A strict-correlation bound on the ground state of three electrons hopping on 9 sites of a square lattice

A finite lattice model has three spin-½ electrons, at most two per site. The sites are A (2,0), B (0,1), C (1,1), D (2,1), E (3,1), F (4,1), G (1,2), H (2,2), J (3,2):

      A
  B C D E F
    G H J

The Coulomb pair energy 120/r is rounded to w = 120, 85, 60, 54, 40, 38, 30 at squared distances r² = 1, 2, 4, 5, 9, 10, 16. A pair on one site has w = 180. With n_i counting the particles on site i, the Hamiltonian is Ĥ = T + W, where W is the total repulsion and T hops with amplitude −t = −5 along the bonds AD, BC, CD, CG, DE, DH, EF, EJ, GH, HJ. E₀ is its lowest eigenvalue.

Bounds are rounded outwards (lower ones down, upper ones up). Gaps come from the printed numbers.

The pair energies are
    A   B   C   D   E   F   G   H   J
A 180  54  85 120  85  54  54  60  54
B     180 120  60  40  30  85  54  38
C         180 120  60  40 120  85  54
D             180 120  60  85 120  85
E                 180 120  54  85 120
F                     180  38  54  85
G                         180 120  60
H                             180 120
J                                 180

Upper bounds. Without hopping, a best configuration (list of occupied sites) is ABF, with repulsion 54 + 54 + 30 = 138, so E₀ ≤ 138. A trial vector from diagonalizing 324 states of least |S_z| gives E₀ ≤ 131.82, with ⟨n⟩ = A 0.14, B 0.99, C 0.02, D 0.13, E 0.02, F 0.99, G 0.05, H 0.63, J 0.05 (rounding makes them total 3.02). Gaps are relative to the 6.18 that hopping gains.

Lower bounds. For any potential u, Ĥ = (T + Σ u_i n_i) + (W − Σ u_i n_i). The first part describes free fermions, and is at least the sum of its lowest filled levels, which are rounded down here. The second is classical, and is at least its minimum over the 156 configurations.
1. Take u = 0. The filled levels sum to −2·13.12 − 7.08 = −33.32. The classical minimum is 138, at ABF (tied with BFH). So E₀ ≥ 104.68 (gap 439%).
2. Take the mean field of the trial occupations, Σ_{j≠i} w_ij ⟨n_j⟩ + 90⟨n_i⟩, rounded and shifted: u = (4, 0, 73, 58, 73, 0, 49, 25, 49). The filled levels sum to −2·0.35 − 0.35 = −1.05. The classical minimum is 234 − 195 = 39, at CEG (tied with CEJ). So E₀ ≥ 37.95 (gap 1519%).
3. Maximize over u, which is Kohn–Sham theory with the strictly correlated functional, and round: u = (3, 0, 36, 18, 36, 0, 11, 6, 11). The filled levels sum to −2·1.56 − 0.73 = −3.85. The classical minimum is 146 − 14 = 132, at ABJ (tied with AFG, BDF, BEG, BFH and CFJ). So E₀ ≥ 128.15 (gap 59%).

Before u is rounded, mixtures of the free ground states and of the classical minima share one density, A 0.19, B 0.86, C 0.04, D 0.16, E 0.04, F 0.86, G 0.14, H 0.56, J 0.14 (uncertified; rounding makes them total 2.99). The determinant of the filled levels is itself a trial state, with energy at most 193.2, which is worse than not hopping at all. The gap of 3.67 has two sources: the trial vector lies 2.04 above step 3's sum of levels and 1.63 above its classical minimum. Eight of the vector's likeliest configurations are
configuration | repulsion W | Σu | W − Σu above its minimum | probability
BFH | 30 + 54 + 54 = 138 | 6 | 0 | 0.616
ABF | 54 + 54 + 30 = 138 | 3 | 3 | 0.131
BDF | 60 + 30 + 60 = 150 | 18 | 0 | 0.129
BFG | 30 + 85 + 38 = 153 | 11 | 10 | 0.045
BFJ | 30 + 38 + 85 = 153 | 11 | 10 | 0.045
BEH | 40 + 54 + 85 = 179 | 42 | 5 | 0.0090
CFH | 40 + 85 + 54 = 179 | 42 | 5 | 0.0090
BCF | 120 + 30 + 40 = 190 | 36 | 22 | 0.0025

Changing the hopping, with u optimized anew and each gap relative to that hopping's gain:
t | E₀ ≥, with u = 0 | E₀ ≥, best u | E₀ ≤ | gap
2 | 124.6 | 136.22 | 136.84 | 53%
5 | 104.6 | 128.15 | 131.82 | 59%
8 | 84.7 | 116.77 | 124.50 | 57%
20 | 4.8 | 55.64 | 80.69 | 44%
80 | −394.8 | −325.30 | −276.52 | 12%
200 | −1194.0 | −1119.08 | −1065.28 | 4.5%